Relaxation rate of a facilitated spin chain

In equilibrium the sites of an infinite chain independently hold 0 or 1, with probabilities 1/3 and 2/3. Site i is redrawn at rate 1 if at least one of the sets {i + 2, i + 3}, {i − 1, i + 1, i + 2} and {i − 1, i + 1, i + 3} holds only 1's, and is frozen otherwise. Bound the generator's gap Δ.

All bounds are rounded outwards (lower ones down, upper ones up). The percentage width comes from the printed bounds.

Minus the generator is H = Σhᵢ, where hᵢ = g(1 − average over site i), and the rate g depends on the context, which is written with a dot for that site. A site with 111 on its right is always mobile, so that string can spread to free any site, and only constants are invariant.

On 2 free sites (in parentheses) between fixed ones, the nonzero blocks of H are
0(00,01)011 (and 4 more with this spectrum): [[2,−2], [−1,1]]/3, eigenvalues 0, 1
0(00,01,10,11)110 (and 2 more with this spectrum): [[2,0,−2,0], [0,2,0,−2], [−1,0,3,−2], [0,−1,−1,2]]/3, characteristic polynomial x(x − 1)(3x² − 6x + 2), eigenvalues 0, (3 − √3)/3, 1, (3 + √3)/3
0(00,01,10,11)111 (and 1 more with this spectrum): [[4,−2,−2,0], [−1,3,0,−2], [−1,0,3,−2], [0,−1,−1,2]]/3, eigenvalues 0, 1 (×2), 2
1(01,10,11)101: [[2,0,−2], [0,2,−2], [−1,−1,2]]/3, eigenvalues 0, 2/3, 4/3

On 3 free sites, the slowest blocks of H are
0(000,001,010,011,100,101,110,111)110: [[2,0,−2,0,0,0,0,0], [0,4,0,−2,0,−2,0,0], [−1,0,3,−2,0,0,0,0], [0,−1,−1,4,0,0,0,−2], [0,0,0,0,2,0,−2,0], [0,−1,0,0,0,3,0,−2], [0,0,0,0,−1,0,3,−2], [0,0,0,−1,0,−1,−1,3]]/3, characteristic polynomial x(x − 1)²(3x² − 6x + 2)(9x³ − 36x² + 39x − 8), eigenvalues 0, 0.266, (3 − √3)/3, 1 (×2), 1.48, …
0(001,010,011,101,110,111)101 (and 1 more with this spectrum): [[2,0,0,−2,0,0], [0,2,−2,0,0,0], [0,−1,3,0,0,−2], [−1,0,0,3,0,−2], [0,0,0,0,2,−2], [0,0,−1,−1,−1,3]]/3, characteristic polynomial x(3x − 1)(x − 1)(3x − 4)(9x² − 21x + 8), eigenvalues 0, 1/3, (7 − √17)/6, 1, 4/3, …
1(001,010,011,101,110,111)101: [[2,0,0,−2,0,0], [0,4,−2,0,−2,0], [0,−1,3,0,0,−2], [−1,0,0,3,0,−2], [0,−1,0,0,3,−2], [0,0,−1,−1,−1,3]]/3, characteristic polynomial x(x − 1)²(27x³ − 108x² + 123x − 32), eigenvalues 0, 0.368, 1 (×2), 1.53, 2.10

Upper bounds. A test function Σₓe^(ikx)uₓ gives Δ ≤ f/S, its Dirichlet form over its variance, per site. Below, [w] is 1 where the string w occurs and 0 elsewhere. For u = [000000] at k = 0, f sums probability × rate × |change|² over one direction of each move that contributes: 00000(1→0)011 8/19683 × 1/3 × 4; 00000(1→0)111 16/19683 × 1/3 × 1; 10000(1→0)011 16/19683 × 1/3 × 1. S is the Fourier sum of the covariances at all distances, and both come from unrounded values. The best few distinct bounds from each length of string, with k the best multiple of π/2 or π/3 for each u:
u | mean | covariance at distance 0, 1, … | k | S | f | Δ ≤
[0] | 1/3 | 2/9 | 0 | 2/9 | 104/729 | 52/81
[00] | 1/9 | 8/81, 2/81 | 0 | 4/27 | 64/729 | 16/27
[01] | 2/9 | 14/81, −4/81 | π | 22/81 | 136/729 | 68/99
[000] | 1/27 | 26/729, 8/729, 2/729 | 0 | 46/729 | 64/2187 | 32/69
[100] | 2/27 | 50/729, −4/729, −4/729 | π/2 | 58/729 | 32/729 | 16/29
[0000] | 1/81 | 80/6561, 26/6561, 8/6561, 2/6561 | 0 | 152/6561 | 64/6561 | 8/19
[00000] | 1/243 | 242/59049, 80/59049, 26/59049, 8/59049, … | 0 | 158/19683 | 64/19683 | 32/79
[000000] | 1/729 | 0.00137, 0.000455, 80/531441, 26/531441, … | 0 | 1444/531441 | 64/59049 | 144/361
Optimizing u on 2, 3, 7, 9 sites (2, 4, 64, 256 parameters, 0.3 s) gives Δ ≤ 0.538, 0.389, 0.171, 0.148 at k = 0.

Lower bounds. Let εₘ be the least nonzero level of m consecutive terms with the worst fixed boundary. Terms more than 3 apart commute, so their products are ≥ 0, and ‖h‖ ≤ 1. Squaring the block and adding its translates, as Knabe did, then gives Δ ≥ (mεₘ − 3²)/(m − 3), which no length below makes positive. More flexibly, a semidefinite program makes Σᵢⱼhᵢhⱼ/(m − |i − j|) − γΣhᵢ/m + Y⊗1 − 1⊗Y ≥ 0 on the block, where Y acts on the excited states of m − 1 terms, within each class of strings that they connect. Over all translates Y cancels and only distant products are missing, so H² ≥ γH and Δ ≥ γ.
m | largest matrix | εₘ ≥ | that boundary | unknowns in Y | γ | seconds
4 | 16 | 0.1952 | 0…011 | 185 | fails (≈ −0.19) | 0.06
5 | 32 | 0.1627 | 0…011 | 867 | fails (≈ −0.034) | 0.3
6 | 64 | 0.1636 | 0…011 | 3662 | 0.0348 | 10
7 | 128 | 0.1581 | 0…011 | – | not run | 0.09
8 | 256 | 0.1488 | 0…011 | – | not run | 0.2

What mattered at m = 6. Each version of that inequality is limited by a worst block state (uncertified), whose products at distance 0, 1, … add up to about the best γ, in units of its energy. With Y = 0 it has 31, 4, 24, 22, 9, 10% of its energy on successive terms, whereas Y forces equal shares.
version | % of its energy in the leading contexts | products by distance | γ
Y = 0 | 0·111: 32, 0·011: 23, 1·111: 19, 1·110: 13, the rest: 13 | 1.000, −0.009, −0.609, −0.777, 0.024, 0.008 | none
no products beyond distance 3 | 1·011: 24, 1·111: 17, 0·011: 17, 0·111: 16, the rest: 26 | 1.000, −0.074, −0.394, −0.604 | none
full | 1·011: 23, 0·011: 19, 1·111: 18, 0·111: 16, the rest: 24 | 1.0000, −0.0485, −0.3714, −0.5806, 0.0182, 0.0171 | 0.0348

So 0.0348 ≤ Δ ≤ 0.148, a width of 76% of the upper bound.